The spatial extent of HSAl from density matrices under an energy cap

HSAl lies in the yz plane, with z pointing from S to Al and H on the +y side. It has S–H = 1.36 Å, S–Al = 2.27 Å and ∠HSAl = 90°. Ĥ is the Coulomb Hamiltonian of 8 electrons (22 more are frozen) in 8 orbitals: 10a′² 11a′² 3a″² 12a′² of Hartree–Fock (RHF) in cc-pVDZ, and the 4 virtual combinations closest to the STO-3G space. Its rounded integrals define a finite-basis problem, not the continuum one. Energies are in mEh, with totals counted from E(RHF) = −640.059 Eh. The Fock levels are 10a′ −533 (56% on S), 11a′ −469 (63% on S), 3a″ −370 (94% on S), 12a′ −306 (72% on Al), 13a′ 170 (98% on Al), 4a″ 179 (94% on Al), 14a′ 356 (68% on Al) and 15a′ 416 (49% on S). Percentages are uncertified weights of orbitals on atoms and, below, of vectors in excitations i → a of the RHF determinant (only the largest are listed).

ψ is the lowest of 924 ¹A′ states (in Cs), and A is the spatial extent, Σr² over the 8 active electrons, about the centre of nuclear charge (in a₀²). Operators are projected on these states. Enclose ⟨A⟩ in ψ by semidefinite programs over the 616 elements of the one- and two-electron density matrices, given the electron number N, the spin S and an upper bound U on the energy. Bounds are rounded outwards. Widths are taken from the printed bounds; other table entries, intermediate steps and diagnostics use unrounded values.

The one-electron matrix of A has the rounded eigenvalues 6.14, 6.93, 8.61, 8.86, 11.71, 11.73, 12.34, 21.25. Filling the unrounded ones from either end with 4 pairs gives A₋ = 61 ≤ A ≤ A₊ = 114.1. Shell by shell, RHF gives 2×8.550 (10a′) + 2×10.102 (11a′) + 2×8.647 (3a″) + 2×18.131 (12a′) ≈ 90.86. Every state has ⟨O†O⟩ ≥ 0 for O ~ aa (D), a†a† (Q) and a†a (G), and ⟨O†O + OO†⟩ ≥ 0 for aaa (T1). For O ~ a†a that keep its spin and spatial symmetry, the eigenstate ψ also obeys 16 Brillouin equations ⟨[Ĥ, O]⟩ = 0 (B) and, being the lowest, stability, ⟨[O†, [Ĥ, O]]⟩ ≥ 0 (St). So ⟨A⟩ lies between the extremes of A over all density matrices that pass these tests and have ⟨Ĥ⟩ ≤ U; no gap is needed. With U = −42.66, from full CI, verified dual solutions give these intervals, whose widths are in units of 0.587, the distance from RHF's 90.863 to the uncertified true 90.276:
conditions | largest block | seconds | energy ≥ | ⟨A⟩ | width
D and occupations ≤ 2 | 24 | 0.29 | −1516 | [63.9, 108.9] | 77
DQ | 24 | 0.33 | −586 | [76.2, 96.1] | 34
DQG | 40 | 0.78 | −50.0 | [88.3, 92.0] | 6.3
DQG + B | 40 | 0.83 | −50.0 | [89.3, 90.8] | 2.6
DQG + T1 | 94 | 2.2 | −45.5 | [89.0, 91.4] | 4.1
DQG + T1 + B | 94 | 2.3 | −45.5 | [89.71, 90.63] | 1.6

B removes 59% of the DQG width. It cannot raise the energy bound, since the relaxed set is closed under orbital rotations. T1 takes the distance from that bound to U from 7.34 to 2.84, for which a square-root law predicts a width of 3.7×√(2.84/7.34) ≈ 2.3; it is 2.4. Keeping occupations between 0 and 2, DQG + B gives [88.7, 90.9] without D, [89.0, 90.9] without Q and [77.9, 93.6] without G.

On states of this N and S, with the squares O†O sorted by O's spin, the DQG certificates read, with rounded multipliers, A − 88.3 ⪰ 0.137(U − Ĥ) + squares, whose mean in ψ includes 44% from singlet G, 32% from triplet G and 12% from singlet Q; and 92.0 − A ⪰ 0.110(U − Ĥ) + squares, whose mean in ψ includes 45% from singlet G, 36% from triplet G and 11% from singlet Q. DQG's extreme one-electron density matrices (uncertified) differ most in:
element | of A | at the minimum | in ψ | at the maximum
12a′–14a′ | 3.63 | −0.128 | −0.016 | 0.088
11a′–14a′ | 2.95 | −0.085 | −0.018 | 0.064
12a′–15a′ | 1.47 | −0.048 | −0.002 | 0.031
10a′–15a′ | 2.29 | −0.029 | 0.007 | 0.050
The minimum has |⟨[Ĥ, O]⟩| = 120 for the rotation of 12a′ into 14a′, and a violated doublet T1 condition, led by a(11a′) a(12a′) a(14a′). The maximum has |⟨[Ĥ, O]⟩| = 110 for the rotation of 12a′ into 14a′, and a violated doublet T1 condition, led by a(10a′) a(10a′) a(14a′).

Looser caps give these intervals, beside the extremes over genuine states under the same cap:
cap U | all ¹A′ states (uncertified) | DQG | DQG + B | DQG + B + St
none | – | [61.0, 114.1] | [67.9, 104.5] | [75.2, 96.7]
0 (RHF) | [85.4, 94.1] | [84.9, 94.3] | [87.3, 91.4] | [87.3, 91.4]
−41.1 (CISD) | [89.4, 91.1] | [88.1, 92.2] | [89.2, 90.9] | [89.2, 90.9]
−42.66 (full CI) | [90.22, 90.34] | [88.3, 92.0] | [89.3, 90.8] | [89.3, 90.8]

Under the RHF cap, DQG + B gives a narrower interval than perfect knowledge of which density matrices belong to states would. With no cap, B and St leave 40% of DQG's interval, and B alone 69%. The RHF value, 90.863, is first excluded by DQG + B, and DQG + T1 + B proves that correlation in this space lowers ⟨A⟩ by 0.23 to 1.16 a₀².